From DQ towards DQG, one inequality at a time: carbamic acid (CH₃NO₂), (6e, 6o)

The model geometry is planar Cs, with these bond lengths in Å: C–N 1.35; C–O1 1.35; C–O2 1.20; N–H1 1.00; N–H2 1.00; O1–H3 0.97. Angles: O1–C–N 111°, O2–C–N 126°, H1–N–C 119°, H2–N–C 120°, H3–O1–C 109°. Dihedrals: O1–C–N–H1 180°, H3–O1–C–N 180°. H is the Coulomb Hamiltonian of 6 electrons in the 6 natural orbitals of a ¹A′ CASSCF/cc-pVDZ solution, with 13 inner orbitals (11 a′, 2 a″) kept full. This finite model is defined by its integrals in double precision, and its lower bounds say nothing about the continuum.

Orbitals (Cs labels; main atomic weights):
1 (a′): σ(N–H2); N 2p 48%, H2 1s 36%
2 (a′): σ(O1–H3); O1 2p 62%, H3 1s 28%
3 (a″): π(C–O2); O2 2p 75%, C 2p 19%
4 (a″): π*(C–N, C–O2); C 2p 54%, O2 2p 23%, non-valence 13%
5 (a′): σ*(O1–H3); H3 1s 61%, O1 2p 22%
6 (a′): σ*(N–H2); H2 1s 59%, N 2p 24%

The determinant Φ with occupations |222000⟩ lies at −243.8463 hartree. E is H's lowest singlet eigenvalue, in millihartree (mEh) from there, and −E will be called the correlation energy. Starting from the DQ lower bound, how much does each short violated inequality of type G buy?

Energy bounds are rounded outwards (lower ones down, upper ones up). The gaps and percentages that follow come from the printed numbers.

⟨H⟩ is linear in the one- and two-electron density matrices (the moments), so its minimum under conditions that every state obeys is a lower bound, here certified in interval arithmetic. The minimizing moments are called the optimum. With annihilators a, occupations n = a†a and their total N, ⟨B†B⟩ ≥ 0 for any linear combination B of monomials aa (D), a†a† (Q) or a†a (G). The moments are spin-invariant, and obey the sum rules ⟨X(N − 6)⟩ = ⟨XS_z⟩ = 0 for X = 1 or a†a.

Full CI (95 ¹A′ functions) gives a state Ψ with the leading weights |222000⟩ 0.964, |220200⟩ 0.019, |202020⟩ 0.0090, |022002⟩ 0.0073, |112002⟩ 0.00032, |112020⟩ 0.00026 and occupations 1.984, 1.981, 1.962, 0.038, 0.019, 0.016. Ψ proves E ≤ −61.365 and is numerically exact, so a lower bound's gap to that is its own slack. DQ gives E ≥ −92.8, a gap of 51% of the correlation energy, and DQG gives E ≥ −61.647 (0.46%, in 0.05 s). Each step below finds a few monomials that expose a violation in the last optimum, imposes the condition on all their combinations (a small block of its matrix), and minimizes again. Progress is given as a share of the way from DQ to DQG. Moments are uncertified, and those of the DQ optimum include the occupations 1.980, 1.974, 1.974, 0.026, 0.026, 0.019.

Step 1. The optimum violates G on orbital 5 [σ*(O1–H3)]. For B = a†₅↑a₅↓, B†B = (1−n₅↑)n₅↓ = n₅↓ − n₅↑n₅↓ has the rounded mean 0.000 in Ψ, but −0.011 in that optimum. Then E ≥ −86.8, up by 6.0, and 19% of the way.

Step 2. The optimum violates G on orbitals 2 [σ(O1–H3)], 3 [π(C–O2)], 4 [π*(C–N, C–O2)] and 5 [σ*(O1–H3)]. Take B₁ = a†₄↓a₃↓, B₂ = a†₃↑a₄↑ and B₃ = a†₂↑a₅↑.
rounded mean of | Ψ | after step 1
B₁†B₁ = n₃↓(1−n₄↓) = n₃↓ − n₃↓n₄↓ | 0.981 | 0.982
B₂†B₂ = (1−n₃↑)n₄↑ = n₄↑ − n₃↑n₄↑ | 0.019 | 0.018
B₃†B₃ = (1−n₂↑)n₅↑ = n₅↑ − n₂↑n₅↑ | 0.009 | 0.016
B₁†B₂ = a†₃↓a₄↓a†₃↑a₄↑ = a†₃↑a†₃↓a₄↓a₄↑ | −0.136 | −0.150
B₁†B₃ = a†₃↓a₄↓a†₂↑a₅↑ = −a†₂↑a†₃↓a₅↑a₄↓ | 0.006 | 0.125
B₂†B₃ = a†₄↑a₃↑a†₂↑a₅↑ = −a†₂↑a†₄↑a₅↑a₃↑ | −0.001 | 0.000
For B = B₁ + 3B₂ − 3B₃, the last column gives ⟨B†B⟩ = 0.982 + 9×0.018 + 9×0.016 − 6×0.150 − 6×0.125 − 18×0.000 = −0.362, against 0.399 in Ψ. Then E ≥ −81.0, up by 5.8, and 38% of the way.

Step 3. The optimum violates G on orbitals 2 [σ(O1–H3)], 3 [π(C–O2)], 4 [π*(C–N, C–O2)] and 5 [σ*(O1–H3)]. Take B₁ = a†₄↑a₃↑, B₂ = a†₃↓a₄↓ and B₃ = a†₂↑a₅↑.
rounded mean of | Ψ | after step 2
B₁†B₁ = n₃↑(1−n₄↑) = n₃↑ − n₃↑n₄↑ | 0.981 | 0.978
B₂†B₂ = (1−n₃↓)n₄↓ = n₄↓ − n₃↓n₄↓ | 0.019 | 0.022
B₃†B₃ = (1−n₂↑)n₅↑ = n₅↑ − n₂↑n₅↑ | 0.009 | 0.014
B₁†B₂ = a†₃↑a₄↑a†₃↓a₄↓ = a†₃↑a†₃↓a₄↓a₄↑ | −0.136 | −0.143
B₁†B₃ = a†₃↑a₄↑a†₂↑a₅↑ = −a†₂↑a†₃↑a₅↑a₄↑ | 0.005 | 0.099
B₂†B₃ = a†₄↓a₃↓a†₂↑a₅↑ = −a†₂↑a†₄↓a₅↑a₃↓ | −0.001 | 0.006
For B = B₁ + 3B₂ − 3B₃, the last column gives ⟨B†B⟩ = 0.978 + 9×0.022 + 9×0.014 − 6×0.143 − 6×0.099 − 18×0.006 = −0.258, against 0.405 in Ψ. Then E ≥ −80.0, up by 1.0, and 41% of the way.

Step 4. The optimum violates G on orbital 6 [σ*(N–H2)]. For B = a†₆↑a₆↓, B†B = (1−n₆↑)n₆↓ = n₆↓ − n₆↑n₆↓ has the rounded mean 0.000 in Ψ, but −0.007 in that optimum. Then E ≥ −77.6, up by 2.4, and 49% of the way.

Step 5. The optimum violates G on orbitals 1 [σ(N–H2)], 3 [π(C–O2)], 4 [π*(C–N, C–O2)] and 6 [σ*(N–H2)]. Take B₁ = a†₄↓a₃↓, B₂ = a†₃↑a₄↑ and B₃ = a†₁↑a₆↑.
rounded mean of | Ψ | after step 4
B₁†B₁ = n₃↓(1−n₄↓) = n₃↓ − n₃↓n₄↓ | 0.981 | 0.978
B₂†B₂ = (1−n₃↑)n₄↑ = n₄↑ − n₃↑n₄↑ | 0.019 | 0.022
B₃†B₃ = (1−n₁↑)n₆↑ = n₆↑ − n₁↑n₆↑ | 0.008 | 0.011
B₁†B₂ = a†₃↓a₄↓a†₃↑a₄↑ = a†₃↑a†₃↓a₄↓a₄↑ | −0.136 | −0.141
B₁†B₃ = a†₃↓a₄↓a†₁↑a₆↑ = −a†₁↑a†₃↓a₆↑a₄↓ | −0.004 | −0.091
B₂†B₃ = a†₄↑a₃↑a†₁↑a₆↑ = −a†₁↑a†₄↑a₆↑a₃↑ | 0.001 | 0.002
For B = B₁ + 4B₂ + 4B₃, the last column gives ⟨B†B⟩ = 0.978 + 16×0.022 + 16×0.011 − 8×0.141 − 8×0.091 + 32×0.002 = −0.286, against 0.325 in Ψ. Then E ≥ −76.7, up by 0.9, and 52% of the way.

Step 6. The optimum violates G on orbitals 2 [σ(O1–H3)], 3 [π(C–O2)], 4 [π*(C–N, C–O2)] and 5 [σ*(O1–H3)]. Take B₁ = a†₅↓a₂↓, B₂ = a†₄↓a₃↓ and B₃ = a†₂↑a₅↑.
rounded mean of | Ψ | after step 5
B₁†B₁ = n₂↓(1−n₅↓) = n₂↓ − n₂↓n₅↓ | 0.990 | 0.985
B₂†B₂ = n₃↓(1−n₄↓) = n₃↓ − n₃↓n₄↓ | 0.981 | 0.978
B₃†B₃ = (1−n₂↑)n₅↑ = n₅↑ − n₂↑n₅↑ | 0.009 | 0.014
B₁†B₂ = a†₂↓a₅↓a†₄↓a₃↓ = −a†₂↓a†₄↓a₅↓a₃↓ | −0.001 | −0.010
B₁†B₃ = a†₂↓a₅↓a†₂↑a₅↑ = a†₂↑a†₂↓a₅↓a₅↑ | −0.096 | −0.118
B₂†B₃ = a†₃↓a₄↓a†₂↑a₅↑ = −a†₂↑a†₃↓a₅↑a₄↓ | 0.006 | 0.092
For B = B₁ − B₂ + 7B₃, the last column gives ⟨B†B⟩ = 0.985 + 0.978 + 49×0.014 + 2×0.010 − 14×0.118 − 14×0.092 = −0.271, against 0.986 in Ψ. Then E ≥ −74.0, up by 2.7, and 60% of the way.

Step 7. The optimum violates G on orbitals 2 [σ(O1–H3)] and 4 [π*(C–N, C–O2)]. Take B₁ = a†₂↑a₂↓ and B₂ = a†₄↑a₄↓.
rounded mean of | Ψ | after step 6
B₁†B₁ = (1−n₂↑)n₂↓ = n₂↓ − n₂↑n₂↓ | 0.000 | 0.002
B₂†B₂ = (1−n₄↑)n₄↓ = n₄↓ − n₄↑n₄↓ | 0.000 | 0.001
B₁†B₂ = a†₂↓a₂↑a†₄↑a₄↓ = a†₂↓a†₄↑a₄↓a₂↑ | 0.000 | −0.006
In the last column the cross term's size exceeds the Cauchy–Schwarz limit √(0.002×0.001) = 0.001. For B = B₁ + B₂, ⟨B†B⟩ = 0.002 + 0.001 − 2×0.006 = −0.009, against 0.000 in Ψ. Then E ≥ −73.8, up by 0.2, and 61% of the way.

Step 8. The optimum violates G on orbitals 3 [π(C–O2)] and 5 [σ*(O1–H3)]. Take B₁ = a†₃↑a₃↓ and B₂ = a†₅↑a₅↓.
rounded mean of | Ψ | after step 7
B₁†B₁ = (1−n₃↑)n₃↓ = n₃↓ − n₃↑n₃↓ | 0.000 | 0.001
B₂†B₂ = (1−n₅↑)n₅↓ = n₅↓ − n₅↑n₅↓ | 0.000 | 0.001
B₁†B₂ = a†₃↓a₃↑a†₅↑a₅↓ = a†₃↓a†₅↑a₅↓a₃↑ | 0.000 | −0.005
In the last column the cross term's size exceeds the Cauchy–Schwarz limit √(0.001×0.001) = 0.001. For B = B₁ + B₂, ⟨B†B⟩ = 0.001 + 0.001 − 2×0.005 = −0.008, against 0.000 in Ψ. Then E ≥ −73.6, up by 0.2, and 62% of the way.

Step 9. The optimum violates G on orbitals 1 [σ(N–H2)], 2 [σ(O1–H3)], 5 [σ*(O1–H3)] and 6 [σ*(N–H2)]. Take B₁ = a†₆↑a₅↑, B₂ = a†₁↑a₅↑ and B₃ = a†₁↑a₂↑.
rounded mean of | Ψ | after step 8
B₁†B₁ = n₅↑(1−n₆↑) = n₅↑ − n₅↑n₆↑ | 0.0096 | 0.0070
B₂†B₂ = (1−n₁↑)n₅↑ = n₅↑ − n₁↑n₅↑ | 0.0002 | 0.0052
B₃†B₃ = (1−n₁↑)n₂↑ = n₂↑ − n₁↑n₂↑ | 0.0078 | 0.0038
B₁†B₂ = −n₅↑a†₁↑a₆↑ | 0.0000 | 0.0069
B₁†B₃ = a†₅↑a₆↑a†₁↑a₂↑ = a†₁↑a†₅↑a₆↑a₂↑ | 0.0001 | −0.0043
B₂†B₃ = (1 − n₁↑)a†₅↑a₂↑ | 0.0000 | 0.0050
For B = B₁ − B₂ + B₃, the last column gives ⟨B†B⟩ = 0.0070 + 0.0052 + 0.0038 − 2×0.0069 − 2×0.0043 − 2×0.0050 = −0.0164, against 0.0178 in Ψ. Then E ≥ −73.4, up by 0.2, and 62% of the way.

Step 10. The optimum violates G on orbitals 2 [σ(O1–H3)], 3 [π(C–O2)], 4 [π*(C–N, C–O2)] and 5 [σ*(O1–H3)]. Take B₁ = a†₅↑a₂↑, B₂ = a†₄↓a₃↓ and B₃ = a†₃↑a₄↑.
rounded mean of | Ψ | after step 9
B₁†B₁ = n₂↑(1−n₅↑) = n₂↑ − n₂↑n₅↑ | 0.9902 | 0.9862
B₂†B₂ = n₃↓(1−n₄↓) = n₃↓ − n₃↓n₄↓ | 0.9809 | 0.9785
B₃†B₃ = (1−n₃↑)n₄↑ = n₄↑ − n₃↑n₄↑ | 0.0191 | 0.0215
B₁†B₂ = a†₂↑a₅↑a†₄↓a₃↓ = −a†₂↑a†₄↓a₅↑a₃↓ | −0.0013 | −0.0081
B₁†B₃ = a†₂↑a₅↑a†₃↑a₄↑ = −a†₂↑a†₃↑a₅↑a₄↑ | 0.0055 | 0.0788
B₂†B₃ = a†₃↓a₄↓a†₃↑a₄↑ = a†₃↑a†₃↓a₄↓a₄↑ | −0.1364 | −0.1402
For B = B₁ − 2B₂ − 11B₃, the last column gives ⟨B†B⟩ = 0.9862 + 4×0.9785 + 121×0.0215 + 4×0.0081 − 22×0.0788 − 44×0.1402 = −0.3683, against 1.1075 in Ψ. Then E ≥ −72.7, up by 0.7, and 65% of the way.

Some later steps, taken in the same way:
step | type | the block's lowest eigenvalue | E ≥ | of the way | gap over −E
15 | G | −0.0020 | −71.2 | 69% | 16%
20 | G | −0.0022 | −70.6 | 71% | 15%
30 | G | −0.0015 | −70.3 | 72% | 15%
40 | G | −0.00071 | −70.2 | 73% | 14%

At step 10, withdrawing the block of step 1, 2, 3, 4, 5, 6, 7, 8, 9 or 10 would cost under 0.1, 0.1, 0.5, 2.8, 1.1, 2.7, under 0.1, under 0.1, 0.1 or 0.7 mEh. After step 40, the whole matrix still has an eigenvalue of −0.078 in G.